Extended Bose–Hubbard model on the body-centred tetragonal lattice at filling 1/2

Each site of the infinite body-centred tetragonal lattice (square layers, each site above the centre of a square) holds any number of bosons, n = b†b. A site has 4 in-plane bonds and 8 interlayer bonds.
H = −Σ_in-plane K_ij − 3 Σ_interlayer K_ij + 3 Σ_in-plane n_i n_j + 9 Σ_interlayer n_i n_j + Σ u_i, with K_ij = b_i†b_j + h.c. and u = 100n(n − 1).
Bound e, the lowest energy per site at mean density ⟨n⟩ = 1/2.

Bounds and percentage ranges are rounded outwards (lower ends down, upper ends up), and the tail's coefficients down. Gaps and other percentages come from the printed numbers.

Anderson's bound writes H as a sum of overlapping cluster Hamiltonians h, each at least its lowest level. Single bonds need no chemical potential here. Each h conserves N = Σ n, so small N can be diagonalized (levels at or near the minimum are rounded down, to certified floors). For the tail of large N, h is bounded by a sum of one-site floors, since ±K_ij ≤ n_i + n_j, and n_i n_j ≥ 0.
An in-plane bond has h = −K₁₂ + 3n₁n₂ + (1/28)(u₁ + u₂). On |1, 1⟩, |2, 0⟩ (symmetrized) it is [3, −2; −2, 50/7]. For N = 0…2 the lowest levels are 0, −1.0001, 2.192. For whole n the floor is (25/7)n² − (32/7)n ≥ 5n − 6 on each end, so h ≥ 5N − 12, which is at least 3 from N = 3 on.
An interlayer bond has 3 times the h of an in-plane bond.
So e ≥ 2 × (−1.0001) + 4 × (−3.0003) ≥ −14.002.

For the star of bonds around a site, let h be 0.28u − 19.11n at the centre, plus the mean of 0.09u − 1.86n − 2K + 6n n_centre over its 4 in-plane neighbours, plus the mean of 0.63u − 17.27n − 12K + 36n n_centre over its 8 interlayer neighbours. For N = 0…15 the lowest levels are 0, −20.161, −20.149, −19.901, −19.571, −19.242, −18.99, −18.893, −19.026, −19.302, −19.594, −19.881, −20.162, −16.18, −12.12, −8.002, and none is below −3.836 from there to N = 20. For whole n the floor is 28n² − 61.11n ≥ 9n − 42.11 on the centre, 2.25n² − 3.215n ≥ 9n − 16.395 on each of 4 tips and 7.875n² − 11.534n ≥ 9n − 12.659 on each of 8 tips, so h ≥ 9N − 208.962, which is at least −19.962 from N = 21 on. The stars add up to H with u replaced by u − 38.24n, so e ≥ 19.12 − 20.162 ≥ −1.042.

Trial states bound e from above. The best Gutzwiller product of one-site states that was found has probabilities P(0), P(1), … ≈ 0.505, 0.490, 0.005, <0.001, … with |⟨b⟩| = 0.57. From its unrounded amplitudes, on-site energy 1.0315, neighbours' interaction 10.5 and hopping −9.0535 give e ≤ 2.478. Products of clusters of 2 sites, holding 1/8 of the interlayer bonds, give 2.348. Those of 3 sites, holding 1/6 of the in-plane bonds and 1/6 of the interlayer bonds, give 2.297. Those of 4 sites, holding 1/4 of the in-plane bonds and 1/4 of the interlayer bonds, give 2.206.

In the table, a cluster's bonds first have equal weights within a class, each with its share of its ends. Then each u, n, K_ij and n_i n_j gets its own weight. The chemical potential is optimized for every entry. Sectors up to the listed N are certified one by one, on symmetric states, which hold the lowest level by Perron–Frobenius. A 4-clique is four mutually bonded sites. Gaps from the reweighted bounds to 2.206 are relative to T = 9.01, the size of the hopping energy in the cluster product.
clusters | sites | N ≤ | states in the largest sector | e ≥ (equal) | e ≥ (reweighted) | gap | seconds
bonds | 2, 2 | 24 | 13 | −14.001 | −14.001 | 180% | 0.1
triangles | 3 | 5 | 12 | −4.701 | −4.697 | 77% | 0.06
4-cliques | 4 | 6 | 16 | −4.600 | −4.600 | 76% | 0.03
stars | 13 | 22 | 85558 | −1.064 | −1.042 | 36% | 100

For the stars, leaving the weights of n or of u unoptimized gives −1.042 or −1.063. With all weights free, also making equivalent sites agree on every P(n) up to n = 4 adds nothing visible. At the reweighted optimum (−1.042) the 13-site cluster has N = 1 and 12 with weights 0.49 and 0.50 (other N have weight 0.01), and P(n) ≈ 0.501, 0.499, <0.001, … on a site of degree 12, against 0.505, 0.490, 0.005, <0.001, … in the cluster product. Thus −1.042 ≤ e ≤ 2.206, and the Gutzwiller bound is too high by 3.0% to 40% of T.

With the hopping scaled by s, using reweighted 4-cliques:
s | e ≥ | Gutzwiller e ≤ | its largest |⟨b⟩|
1/4 | 2.248 | 3.001 | <0.01
1/2 | 0.393 | 3.001 | <0.01
3/4 | −1.975 | 3.001 | <0.01
5/4 | −7.385 | 0.153 | 0.58
3/2 | −10.282 | −2.290 | 0.60
2 | −16.317 | −7.490 | 0.62
As e is concave in s, the true hopping energy at s = 1 is at least (−16.317 − 2.206)/1 = −18.523 and at most (2.206 − 2.248)/0.75 = −0.056.